First hole band in a continuum model of twisted bilayer WSe₂ at 2°

Take a moiré period of 9.5 nm and a mass of 0.43 mₑ, rounded so that a wave p = (h, j), in reciprocal vectors 60° apart, costs 52|p|² = 52(h² + hj + j²) meV. Summing over g = (1, 0), (−1, 1), (0, −1), and with illustrative couplings, one valley's holes see −16 Σ cos(g·r + 90°) in layer 1 and −16 Σ cos(g·r − 90°) in layer 2. Tunnelling out of layer 2 multiplies by −6 Σ exp(iq·r), over q = (−1/3, −1/3), (2/3, −1/3), (−1/3, 2/3). Bloch vector k has p = k + G + K in layer 1 and k + G − K in layer 2, with K = (1/3, 1/3). G is any reciprocal vector. With bands E₁(k) ≤ E₂(k) ≤ …, bound the first one's width W and the gap Δ = min E₂ − max E₁, and test whether the band is topological.

Bounds not marked as approximate are rounded outwards (lower ones down, upper ones up), scaled squared distances up and margins down. Percentages and bounds on W and Δ come from the printed numbers.

The potential is at least −41.6 and the tunnelling at most 18 in norm, so H ≥ 52|p|² − 59.6. Using that on the waves beyond a cutoff, in the Schur complement, gives a lower matrix to set against Ritz's. At Γ and ±K, combine each wave with its turns by 120°, which takes (1, 0) to (−1, 1), and by 240°, weighted by 1, ωᵐ and ω²ᵐ, with ω = exp(2πi/3). H conserves this rotation index m, and the waves with |p|² ≤ 1/3 give these small matrices:

k | m | layer: diagonal entry | size of coupling | lowest level ≤ | with more waves
Γ | 0 | 1: 52/3 − 16 cos 90° = 52/3; 2: 52/3 − 16 cos 90° = 52/3 | 12 | 5.34 | [3.90, 3.91]
Γ | 1 | 1: 52/3 − 16 cos 210° ≈ 31.19; 2: 52/3 − 16 cos 210° ≈ 31.19 | 6 | 25.19 | [16.77, 16.78]
Γ | 2 | 1: 52/3 − 16 cos 330° ≈ 3.48; 2: 52/3 − 16 cos 330° ≈ 3.48 | 6 | −2.52 | [−4.55, −4.54]
K | 0 | 1: 52/3 − 16 cos 90° = 52/3; 2: 0 | 6√3 | −4.86 | [−10.36, −10.35]
K | 1 | 1: 52/3 − 16 cos 330° ≈ 3.48 | – | 3.48 | [−1.54, −1.53]
K | 2 | 1: 52/3 − 16 cos 210° ≈ 31.19 | – | 31.19 | [21.88, 21.89]

Inversion with the layers swapped gives −K the levels of K, with the same m. In the whole zone |k| ≤ 1/√3, and one lower matrix serves for all levels below 4 if the omitted waves lie higher:

waves | omitted waves at least | upper − lower for E₁ and E₂ at the corners
24 | 52(√(13/3) − 1/√3)² − 59.6 ≈ 58 | up to about 0.98
42 | 52(√(19/3) − 1/√3)² − 59.6 ≈ 136 | up to about 0.027
72 | 52(√(31/3) − 1/√3)² − 59.6 ≈ 302 | up to about 0.00012

The symmetry k → −k, the rotations and a mirror with complex conjugation leave 1/12 of the zone, a triangle with corners Γ = (0, 0), M = (1/2, 0) and K = (1/3, 1/3). Cut it into cells, and let μ ≤ E₁ be the lower matrix's least eigenvalue. For any point c, μ − 52|k − c|² is concave in k, so its least value at the corners bounds the whole cell. With rounded entries, four triangles give E₁ ≥ −10.66:

corners | μ there | c | 52 × squared distance to c | least difference
Γ, M, (1/6, 1/6) | −4.55, −9.24, −8.04 | (0.34, 0) | 6.02, 1.34, 1.51 | −10.58
(1/6, 1/6), (1/3, 1/12), K | −8.04, −8.94, −10.36 | (0.32, 0.27) | 2.61, 1.70, 0.27 | −10.65
(1/3, 1/12), (5/12, 1/6), K | −8.94, −9.86, −10.36 | (0.33, 0.26) | 1.60, 0.43, 0.30 | −10.66
(1/3, 1/12), M, (5/12, 1/6) | −8.94, −9.24, −9.86 | (0.43, 0.13) | 0.84, 0.67, 0.06 | −9.92

From above, freeze each cell's lowest state at its centre. Its energy is convex in k, so the corners prove E₁ ≤ −2.99:

corners | frozen state's energy there
Γ, (1/4, 0), (1/12, 1/12) | −2.99, −6.37, −5.60
(1/12, 1/12), (1/4, 0), (1/6, 1/6) | −5.44, −6.80, −7.62
(1/6, 1/6), M, K | −7.30, −7.76, −9.49
(1/4, 0), M, (1/6, 1/6) | −6.95, −8.40, −7.11

E₂ is bounded from below like E₁, after adding to the lower matrix a large multiple of the projector on the centre's lowest state, which has rank one. Conversely, E₁ ≤ −10.3589 at K, E₁ ≥ −4.5442 at Γ and E₂ ≤ −3.1331 at M, so Δ ≤ 1.4111 and W ≥ 5.8147. The slack is the distance to that, as a share of it. Now bisect the worst cell repeatedly, each half keeping its parent's bound if that is better. Here the corner values and distances aren't rounded.

triangles, at most | min E₁ ≥ | max E₁ ≤ | min E₂ ≥ | W ≤ | slack | time
4 | −10.63 | −2.99 | −4.28 | 7.64 | 31% | 0.2 s
16 | −10.3626 | −4.5436 | −3.1578 | 5.8190 | 0.074% | 0.7 s
64 | −10.3626 | −4.5436 | −3.1333 | 5.8190 | 0.074% | 1.6 s

So 5.8147 ≤ W ≤ 5.8190 and 1.4103 ≤ Δ ≤ 1.4111 meV. The band is isolated, with Δ/W ≥ 0.24, and has m = 2, 0 and 0 at Γ, K and −K. Up to sign, their sum is the Chern number modulo 3, so it isn't zero.

As the tunnelling varies from its 6 meV, these are the lowest state's m and the least margin by which it lies below the next:

tunnelling | Γ | K | −K
2 | 2, by 2.2 | 0, by 6.8 | 0, by 6.8
5 | 2, by 5.5 | 0, by 8.1 | 0, by 8.1
12 | 2, by 0.36 | 0, by 14 | 0, by 14
30 | 0, by 20 | 0, by 32 | 0, by 32

So bands 1 and 2 touch at Γ between 12 and 30.